One electron in BH₃⁷⁺, with neighbouring nuclei 1.2 bohr apart

Nuclei of charges 5, 1, 1 and 1 are fixed with the last three 1.2 bohr from the first, in a plane at 120°. In atomic units and in the continuum, an electron has h = −∇²/2 − Σ Zₖ/rₖ. Bound its lowest level E.

Final and intermediate bounds are rounded outwards (lower ones down, upper ones up), with their coefficients rounded in the safe direction and distances between nuclei down. Gaps come from the printed bounds.

1. The united atom. With kinetic shares 5/8, 1/8, 1/8, 1/8, h is an average of atoms of charge 8, so E ≥ −8²/2 = −32.

2. A ball around each nucleus. For any vector field F, −∇² ≥ div F − F². Take F outward, of size Z(1 − x²) with x = r/a, in disjoint balls of radius a, and zero outside. In a ball that leaves the potential −W, with W ≤ Z²(1 − x²)²/2 + 2Zx/a + Σ Zₖ/(dₖ − ax), summed over the other nuclei at distances dₖ. That sum is convex, so it lies below its chord. The resulting quartic is convex for x ≥ 0.6, and below that x² − x⁴/2 ≥ 0.82x². Outside the balls the attraction is harmonic, so it peaks on a surface, where it's below W. Hence E ≥ −max W.
Nucleus 1, a = 0.78: the chord runs from 3/1.2 = 2.5 to 3/0.42 ≤ 7.143, so
W ≤ 15 + 17.47x − 25x² + 25x⁴/2 ≤ max(15 + 17.47²/(4·20.5), 19.97) = 19.97.
Nuclei 2, 3 and 4, a = 0.42: the chord runs from 5/1.2 + 2/2.078 ≤ 5.130 to 5/0.78 + 2/1.658 ≤ 7.617, so
W ≤ 5.63 + 7.249x − x² + x⁴/2 ≤ max(5.63 + 0.6·7.249 − 0.36·0.82, 12.379) ≤ 12.38.
So E ≥ −19.97.

3. A trial state. Put e^(−s) at nucleus 1, with s = 5r. Its kinetic energy is (1/2)·5², and its potential is 5·v(s), with v = 1/s − (1/s + 1)e^(−2s).
Charge 5 at the centre: v = 1.
Charge 3 at distance 1.2: s = 6 and v ≥ 0.16665.
So E ≤ (1/2)·5² − 5·(5 + 3·0.16665) ≤ −14.99.

Result: −19.97 ≤ E ≤ −14.99. Relative to the trial state's total binding, 14.99, the gaps are 113% (united atom) and 33.2% (balls). The nuclei repel by 15/1.2 + 3/(1.2√3) ≥ 13.94, so the total is at least −6.03, above the −25/2 of separated nuclei.

Second case. Nuclei of charges 5, 1, 1 and 1 are fixed with the last three 1.65 bohr from the first, in a plane at 120°.

1. The united atom. As in the last case.

2. A ball around each nucleus.
Nucleus 1, a = 1.0725: the chord runs from 3/1.65 ≤ 1.819 to 3/0.5775 ≤ 5.195, so
W ≤ 14.319 + 12.71x − 25x² + 25x⁴/2 ≤ max(14.319 + 12.71²/(4·20.5), 14.529) ≤ 16.29.
Nuclei 2, 3 and 4, a = 0.5775: the chord runs from 5/1.65 + 2/2.857 ≤ 3.731 to 5/1.0725 + 2/2.2795 ≤ 5.540, so
W ≤ 4.231 + 5.273x − x² + x⁴/2 ≤ max(4.231 + 0.6·5.273 − 0.36·0.82, 9.004) ≤ 9.01.
So E ≥ −16.29.

3. A trial state. Put e^(−s) at nucleus 1, with s = 5r. Its kinetic energy is (1/2)·5², and its potential is 5·v(s), with v = 1/s − (1/s + 1)e^(−2s).
Charge 5 at the centre: v = 1.
Charge 3 at distance 1.65: s = 8.25 and v ≥ 0.12121.
So E ≤ (1/2)·5² − 5·(5 + 3·0.12121) ≤ −14.31.

Result: −16.29 ≤ E ≤ −14.31. Relative to the trial state's total binding, 14.31, the gaps are 124% (united atom) and 13.8% (balls). The nuclei repel by 15/1.65 + 3/(1.65√3) ≥ 10.14, so the total is at least −6.15, above the −25/2 of separated nuclei.

Third case. Nuclei of charges 5, 1, 1 and 1 are fixed with the last three 2 bohr from the first, in a plane at 120°.

1. The united atom. As in the last case.

2. A ball around each nucleus.
Nucleus 1, a = 1.3: the chord runs from 3/2 = 1.5 to 3/0.7 ≤ 4.286, so
W ≤ 14 + 10.48x − 25x² + 25x⁴/2 ≤ max(14 + 10.48²/(4·20.5), 11.98) ≤ 15.34.
Nuclei 2, 3 and 4, a = 0.7: the chord runs from 5/2 + 2/3.464 ≤ 3.078 to 5/1.3 + 2/2.764 ≤ 4.570, so
W ≤ 3.578 + 4.350x − x² + x⁴/2 ≤ max(3.578 + 0.6·4.350 − 0.36·0.82, 7.428) ≤ 7.43.
So E ≥ −15.34.

3. A trial state. Put e^(−s) at nucleus 1, with s = 5r. Its kinetic energy is (1/2)·5², and its potential is 5·v(s), with v = 1/s − (1/s + 1)e^(−2s).
Charge 5 at the centre: v = 1.
Charge 3 at distance 2: s = 10 and v ≥ 0.099999.
So E ≤ (1/2)·5² − 5·(5 + 3·0.099999) ≤ −13.99.

Result: −15.34 ≤ E ≤ −13.99. Relative to the trial state's total binding, 13.99, the gaps are 129% (united atom) and 9.6% (balls). The nuclei repel by 15/2 + 3/(2√3) ≥ 8.36, so the total is at least −6.98, above the −25/2 of separated nuclei.